Ground-state bootstrap of two planar rotors with cosine coupling

The angles φⱼ have period 2π, and nⱼ = −i ∂/∂φⱼ has no cut-off. H = n₁² + n₂² + V, with
  V = 4 cos φ₁ + 4 cos φ₂ − cos 2φ₁ + 2 cos(φ₁ + φ₂) − cos 2φ₂.
Bound the ground energy E₀ on both sides.

Bounds, including derived ones, are rounded outwards (lower ones down, upper ones up). Gaps and growth factors come from the printed numbers.

The ground state is invariant under (φ₁, φ₂) → (−φ₁, −φ₂) and (φ₁, φ₂) → (φ₂, φ₁). For an angle θ, write i[H, θ] = 2κm with [θ, m] = i, and V′ = i[m, V]. The stationarity of m sin tθ is the recursion 2κt⟨m cos tθ m⟩ = ⟨V′ sin tθ⟩ − ½κt³⟨cos tθ⟩. For instance, at t = 1:
  θ = 2φ₁: κ = 4, m = 0.5n₁, V′ = −2 sin φ₁ + sin 2φ₁ − sin(φ₁ + φ₂)
    ⟨m cos θ m⟩ = (1 − 2⟨cos φ₁⟩ − 4⟨cos 2φ₁⟩ − ⟨cos(φ₁ − φ₂)⟩ + 2⟨cos 3φ₁⟩ − ⟨cos 4φ₁⟩ + ⟨cos(3φ₁ + φ₂)⟩)/16
  θ = φ₁ + φ₂: κ = 2, m = 0.5n₁ + 0.5n₂, V′ = −2 sin φ₁ − 2 sin φ₂ + sin 2φ₁ − 2 sin(φ₁ + φ₂) + sin 2φ₂
    ⟨m cos θ m⟩ = −0.25 − 0.25⟨cos φ₁⟩ − 0.25⟨cos φ₂⟩ − 0.25⟨cos(φ₁ + φ₂)⟩ + 0.25⟨cos(φ₁ − φ₂)⟩ + 0.25⟨cos(2φ₁ + φ₂)⟩ + 0.25⟨cos(φ₁ + 2φ₂)⟩ − 0.125⟨cos(3φ₁ + φ₂)⟩ + 0.25⟨cos(2φ₁ + 2φ₂)⟩ − 0.125⟨cos(φ₁ + 3φ₂)⟩
  θ = φ₁: κ = 1, m = n₁, V′ = −4 sin φ₁ + 2 sin 2φ₁ − 2 sin(φ₁ + φ₂)
    ⟨m cos θ m⟩ = −1 + 0.25⟨cos φ₁⟩ − 0.5⟨cos φ₂⟩ + ⟨cos 2φ₁⟩ − 0.5⟨cos 3φ₁⟩ + 0.5⟨cos(2φ₁ + φ₂)⟩

For a real periodic F, H is the local energy ε = (H exp F)/exp F plus a positive form in the operators ∂ⱼ − ∂ⱼF. Take
  F = −1.58 cos φ₁ − 1.58 cos φ₂ + 0.04 cos 2φ₁ − 0.29 cos(φ₁ + φ₂) + 0.04 cos 2φ₂
  ∂₁F = 1.58 sin φ₁ − 0.08 sin 2φ₁ + 0.29 sin(φ₁ + φ₂)
  ∂₂F = 1.58 sin φ₂ + 0.29 sin(φ₁ + φ₂) − 0.08 sin 2φ₂
  ε = −2.5869 + 2.0882 cos φ₁ + 2.0882 cos φ₂ + 0.4082 cos 2φ₁ + 1.42 cos(φ₁ + φ₂) + 0.0464 cos(φ₁ − φ₂) + 0.4082 cos 2φ₂ − 0.1264 cos 3φ₁ + 0.4582 cos(2φ₁ + φ₂) + 0.4582 cos(φ₁ + 2φ₂) − 0.1264 cos 3φ₂ + 0.0032 cos 4φ₁ − 0.0232 cos(3φ₁ + φ₂) + 0.0841 cos(2φ₁ + 2φ₂) − 0.0232 cos(φ₁ + 3φ₂) + 0.0032 cos 4φ₂
A sum of squares proves ε ≥ −5.12, so E₀ ≥ −5.12.

At level L, an operator O combines products of up to L of V's exponentials, and of up to L − 1 with one nⱼ. Every state has ⟨O†O⟩ ≥ 0, and the ground state is stationary and has ⟨O†[H, O]⟩ ≥ 0 too. The least and greatest ⟨H⟩ that they allow bound E₀, by exactly checked semidefinite duals. The gap is from the lower bound to the best trial energy, relative to the zero-point energy, E₀ − min V ≈ 3.07.

L | operators | lower, from ⟨O†O⟩ alone | lower | upper | gap | seconds
1 | 13 | −4.962 | −4.959 | none | 0.0079 | 0.1
2 | 59 | −4.93556 | −4.934882 | −4.72 | 1.5×10⁻⁵ | 0.9

Trial states give E₀ ≤ −4.889 (a product state) and E₀ ≤ −4.934836 (all |nⱼ| ≤ 15). With constraints left out at level 2:

restriction | lower | distance from the best trial energy grows by
no exponential multiplies an nⱼ | −4.9372 | ×51
only multiples of one term's angle | −4.93544 | ×13
⟨O†[H, O]⟩ ≥ 0 only at level 1, stationarity kept | −4.93548 | ×14
no product of two exponentials | −4.93583 | ×22
no new operator uses φ₁ + φ₂ | −4.93496 | ×2.7

The constraints bound other means too. The last two columns are uncertified.

mean of | certified at level 2, with ⟨H⟩ ≤ the trial energy | an optimum of ⟨O†O⟩ ≥ 0 at level 1 | product state
cos(φ₁ + φ₂) | [0.63415, 0.63510] | 0.62 | 0.69
cos 2φ₁ | [0.47678, 0.47694] | 0.46 | 0.49
cos φ₁ | [−0.82472, −0.82418] | −0.82 | −0.83
n₁² | [0.6719, 0.6733] | 0.65 | 0.68
n₁n₂ | [−0.11421, −0.11389] | −0.11 | 0 within 10⁻⁴

The mean of 2 cos(φ₁ + φ₂) is provably positive, so that term is frustrated. O = −sin φ₁ − sin φ₂ − 0.2 sin 2φ₁ + 0.1 sin(φ₁ + φ₂) − 0.2 sin 2φ₂ has zero mean, ⟨O[H, O]⟩ ≤ 1.001 and ⟨O²⟩ ≥ 0.442, so E₁ − E₀ ≤ 2.265 (diagonalization gives 2.203). The harmonic approximation min V + ½Σω, with min V ≈ −8 and ω ≈ 2.83, 4, gives −4.585, which is provably too high.